Consistent marginals for the spin-½ Heisenberg two-leg ladder with a field along x

Each cell n ∈ ℤ has spins aₙ and bₙ of length ½ (ħ = 1), and

H = Σₙ [aₙ·aₙ₊₁ + bₙ·bₙ₊₁ − 0.5 (aₙ·bₙ + aˣₙ + bˣₙ)].

Bound the ground-state energy per cell, e, by requiring a cluster's density matrix to look translation invariant.

Gaps and percentages come from the printed, rounded numbers, unless stated otherwise.

On the consecutive sites a₁, b₁, a₂, b₂, a₃ (written a₁…a₃), sharing each term equally among its copies gives

K = (1/2) (a₁·a₂ + a₂·a₃) + b₁·b₂ − (1/4) (a₁·b₁ + a₂·b₂ + bˣ₁ + bˣ₂) − (1/6) (aˣ₁ + aˣ₂ + aˣ₃),

whose translates add up to H. The lowest of the 32 levels of K is −1.35782. So e ≥ −1.3579 (bounds are verified and rounded outwards). Averaged over translations, the true state has the same reduced density matrix (marginal) on a₁b₁a₂ and a₂b₂a₃, and minimizing ⟨K⟩ under that condition raises the bound to −1.2867. To see what matters, each row below requires one more operator to have the same mean on all its copies in the cluster. Each was picked for its gain and simplicity, from up to 13 tried at that step. Any last rows that gained almost nothing are left out.

operator | copies' means in the previous optimal density matrix | e ≥ | part of the full gain so far | lost if only this row is dropped (from unrounded values)
aˣₙ | 0.32, −0.17, 0.34 | −1.2939 | 90% | 90%
aₙ·bₙ | 0.098, 0.085 | −1.2932 | 91% | 1%
bˣₙaˣₙ₊₁ | −0.030, −0.019 | −1.2924 | 92% | 1%

The multipliers of these conditions add terms that cancel between translates. Rounded, they give the certificate

K′ = 0.5 a₁·a₂ + 0.5 a₂·a₃ + b₁·b₂ − 0.14 a₁·b₁ − 0.36 a₂·b₂ − 0.08 aˣ₁ − 0.34 aˣ₂ − 0.08 aˣ₃ − 0.25 bˣ₁ − 0.25 bˣ₂ − 0.14 bˣ₁aˣ₂ + 0.14 bˣ₂aˣ₃.

The lowest of the 32 levels of K′ is −1.29394. So e ≥ −1.2940. The last row's −1.2924 uses the multipliers before rounding, and the full −1.2867 uses all the conditions, in separate certificates.

On a₁…b₃, equal shares give −1.227, and equal marginals on a₁…b₂ and a₂…b₃ give −1.076.

operator | copies' means in the previous optimal density matrix | e ≥ | part of the full gain so far | lost if only this row is dropped (from unrounded values)
aˣₙ | 0.35, −0.20, 0.35 | −1.138 | 59% | 32%
bˣₙ | 0.30, −0.14, 0.30 | −1.097 | 86% | 12%
aₙ·bₙ | 0.168, 0.114, 0.168 | −1.080 | 97% | 12%
aˣₙbˣₙaˣₙ₊₁ | −0.020, −0.006 | −1.078 | 99% | 0.7%

Rounded, the multipliers of these conditions give

K″ = 0.5 a₁·a₂ + 0.5 a₂·a₃ + 0.5 b₁·b₂ + 0.5 b₂·b₃ + 0.05 a₁·b₁ − 0.6 a₂·b₂ + 0.05 a₃·b₃ − 0.1 aˣ₁ − 0.3 aˣ₂ − 0.1 aˣ₃ − 0.1 bˣ₁ − 0.3 bˣ₂ − 0.1 bˣ₃ − 0.1 aˣ₁bˣ₁aˣ₂ + 0.1 aˣ₂bˣ₂aˣ₃.

The lowest of the 64 levels of K″ is −1.0854. So e ≥ −1.086. The last row's −1.078 uses the multipliers before rounding, and the full −1.076 uses all the conditions, in separate certificates.

Matrix-product states of bond dimension χ give e ≤ −0.812 (χ = 2), −0.957 (χ = 4), −0.967 (χ = 8) and −0.971 (χ = 16 to 32). The best product state found has −0.687, so the correlation energy is about 0.284. The table's three lower bounds impose no condition, equal means for the terms of H, and equal marginals. The gap from the third to −0.971 is given relative to the correlation energy.

best cluster tried of each length | states | no condition | terms of H | marginals | gap | time
a₁…b₂ | 16 | −1.521 | −1.521 | −1.521 | 194% | 0.3 s
a₁…a₃ | 32 | −1.3579 | −1.2932 | −1.2867 | 111% | 0.02 s
a₁…b₃ | 64 | −1.227 | −1.080 | −1.076 | 37% | 0.06 s
a₁…a₄ | 128 | −1.160 | −1.067 | −1.052 | 29% | 0.4 s
a₁…b₄ | 256 | −1.111 | −1.042 | −1.036 | 23% | 5 s

Hence −1.036 ≤ e ≤ −0.971. The lower bound comes from the marginals on a₁…b₄, by a separate certificate that is not printed. On a₁…b₄, operators outside H close 8% of the gap left at −1.042.

uncertified mean | optimum on 5 spins | on 8 | trial state
aₙ·aₙ₊₁ | −0.474 | −0.486 | −0.412
bₙ·bₙ₊₁ | −0.736 | −0.486 | −0.412
aₙ·bₙ | 0.068 | 0.128 | 0.165
aˣₙ | 0.082 | 0.000 | 0.065
bˣₙ | 0.004 | 0.000 | 0.065
bˣₙaˣₙ₊₁ | −0.002 | −0.046 | −0.029

The optimum has entropy 0.81 bits on a₁…a₃ but 2.12 on a₁b₁a₂, a drop that no translation-invariant state can have. On a₁…b₄ the drop is 1.9 bits.

With coefficient g on O = aˣₙ + bˣₙ, equal marginals within a₁…a₄ and freshly optimized trial states with χ ≤ 16 give:

g | e ≥ | e ≤ | product state | gap | ⟨O⟩ at the optimum | in the trial state
−0.25 | −1.037 | −0.947 | −0.641 | 29% | 0.011 | 0.057
−0.5 | −1.052 | −0.971 | −0.687 | 29% | 0.109 | 0.130
−0.75 | −1.092 | −1.013 | −0.766 | 32% | 0.209 | 0.207
−1 | −1.156 | −1.075 | −0.875 | 41% | 0.308 | 0.292
−1.5 | −1.344 | −1.272 | −1.188 | 86% | 0.420 | 0.516